Contact forces on a line: energy bounds for AAABBB with masses 2 : 1

Particles on a continuous line, at zero total momentum, have H = Σpᵢ²/2mᵢ − Σgᵢⱼ δ(xᵢ − xⱼ), with ħ = 1, masses m_A = 2 and m_B = 1, and couplings g_AA = −1, g_AB = 4 and g_BB = 3. Like particles are bosons. Bound the bottom E of the spectrum of AAABBB, and test its stability.

Bounds given as decimals are rounded outwards (lower ones down, upper ones up), and decimal values of ε down. Percentages come from the printed numbers.

Pairs. If the kinetic energy is shared out as Σaᵢⱼpᵢⱼ², with pᵢⱼ conjugate to xᵢ − xⱼ, each attractive pair contributes at least −g²/4a. With μ the reduced mass, the naive a = 1/(10μ) drops the pairs' overall motion, and Hall and Post's a = (mᵢ + mⱼ)/(2μΣm) does not. Their optimized version also mixes spectators' momenta into each pᵢⱼ (particles are numbered alphabetically). Percentages are gaps to the best upper bound, relative to its size.
The attractive pairs AB and BB get a = (3/20, 1/5) and E ≥ 9 × (−80/3) + 3 × (−45/4) = −1095/4 (185%), or a = (1/4, 2/9) and E ≥ 9 × (−16) + 3 × (−81/8) = −1395/8 (82%). With p₁₄ = (p₁ − p₄)/2 − (1/222)(p₂ + p₃) + (13/222)(p₅ + p₆) and p₄₅ = (p₄ − p₅)/2, the shares can be a = (0.32737, 0.25812), rounded down, and E ≥ −136.12 (42%).

Orderings. Cut space into the orderings of the particles, and split each contact's g into shares y and y′ for the two orderings that meet there. In one ordering, give the particles numbers u that step up by y from left to right. Completing the squares |∂ᵢΨ + 2mᵢuᵢΨ|², with Σmu shifted to 0, absorbs those shares and leaves the energy ε = −2[Σmu² − (Σmu)²/Σm], so E ≥ min ε. One choice is y = g/2. Another is Barta's, 2mᵢuᵢ = −∂ᵢ ln ψ for ψ = exp(−Σκᵢⱼ|xᵢ − xⱼ|) with κ = μg, and then ε is ψ's local energy. Mirror images are counted together.
Here κ = −1 (AA), 8/3 (AB) and 3/2 (BB).
ordering | ε for y = g/2 | 2mu from ψ | its ε
AAABBB | −47 | −6, −8, −10, 5, 8, 11 | −155
AABABB | −1117/9 | −6, −8, −1/3, −14/3, 8, 11 | −123
AABBAB | −1153/9 | −6, −8, −1/3, 8/3, 2/3, 11 | −803/9
AABBBA | −135 | −6, −8, −1/3, 8/3, 17/3, 6 | −161/3
ABAABB | −775/9 | −6, −17/3, −8/3, −14/3, 8, 11 | −1123/9
ABABAB | −208 | −6, −17/3, −8/3, 8/3, 2/3, 11 | −91
ABABBA | −1945/9 | −6, −17/3, −8/3, 8/3, 17/3, 6 | −499/9
ABBAAB | −919/9 | −6, −17/3, −8/3, 8/3, 2/3, 11 | −91
BAAABB | −27 | −11, −2/3, −8/3, −14/3, 8, 11 | −481/3
BAABAB | −865/9 | −11, −2/3, −8/3, 8/3, 2/3, 11 | −1139/9
Halving is limited by ABABBA, where u = (0, 2, 4, 6, 15/2, 19/2) and E ≥ −2[1235/4 − (85/2)²/9] = −1945/9 (125%). Barta's choice is limited by BAAABB, and gives E ≥ −481/3 (67%).

Best shares. Maximizing min ε, with y + y′ ≥ g at each contact, is a convex problem, whose solution is rounded here. The last column compares its multipliers with the orderings' probabilities in the best one-term trial state, each rounded so that they add up to 1.
ordering | y | ε | probability
AAABBB | −0.5, −0.5, 3.69, 1.5, 1.5 | −98.99 | 0.081 / 0.060
AABABB | −0.5, 1.65, 0.31, 3.53, 1.5 | −99.17 | 0.096 / 0.083
AABBAB | −0.5, 1.93, 1.5, 0.47, 3.5 | −99.05 | 0.098 / 0.101
AABBBA | −0.5, 2.19, 1.5, 1.5, 0.5 | −99.01 | 0.080 / 0.114
ABAABB | −0.19, 2.35, −0.5, 3.81, 1.5 | −98.85 | 0.104 / 0.095
ABABAB | −0.08, 2.07, 1.64, 0.19, 3.69 | −99.07 | 0.111 / 0.115
ABABBA | 0.08, 1.81, 2, 1.5, 0.31 | −98.81 | 0.093 / 0.130
ABBAAB | 0.18, 1.5, 2.36, −0.5, 3.92 | −99.26 | 0.107 / 0.115
BAAABB | 4.19, −0.5, −0.5, 4.01, 1.5 | −98.89 | 0.109 / 0.084
BAABAB | 4.08, −0.5, 2, −0.01, 3.82 | −99.14 | 0.121 / 0.103
So E ≥ −99.26, and with six decimals in y, E ≥ −99.03 (3.2%, 0.1 s).

Upper bounds. The state exp(−Σ c × gap between neighbours) is continuous if each rate c depends only on the two groups that the gap separates, and an ordering then has weight Π1/c, as does its mirror image.
Barta's ψ has c = 6 (A|AABBB), 11 (B|AAABB), 14 (AA|ABBB), 35/3 (AB|AABB), 19 (BB|AAAB), 24 (AAA|BBB) and 43/3 (AAB|ABB), and the weighted mean of its ε gives E ≤ −88.12. Rates (8.8, 9.9, 16, 14, 17, 22, 16) give −95.10, and a sum of six such terms gives −95.99 (2.7 s).

Result. The same method bounds the fragments, whose energies are the break-up thresholds. For the whole cluster, −99.03 ≤ E ≤ −95.99. The thresholds obey E(AABBB) ≥ −67.56, E(AAABB) ≥ −48.81, E(AABB) + E(AB) ≥ −38.24 and E(ABBB) + E(AA) ≥ −36.72, and the rest are no lower than the last, so AAABBB is stable by at least 28.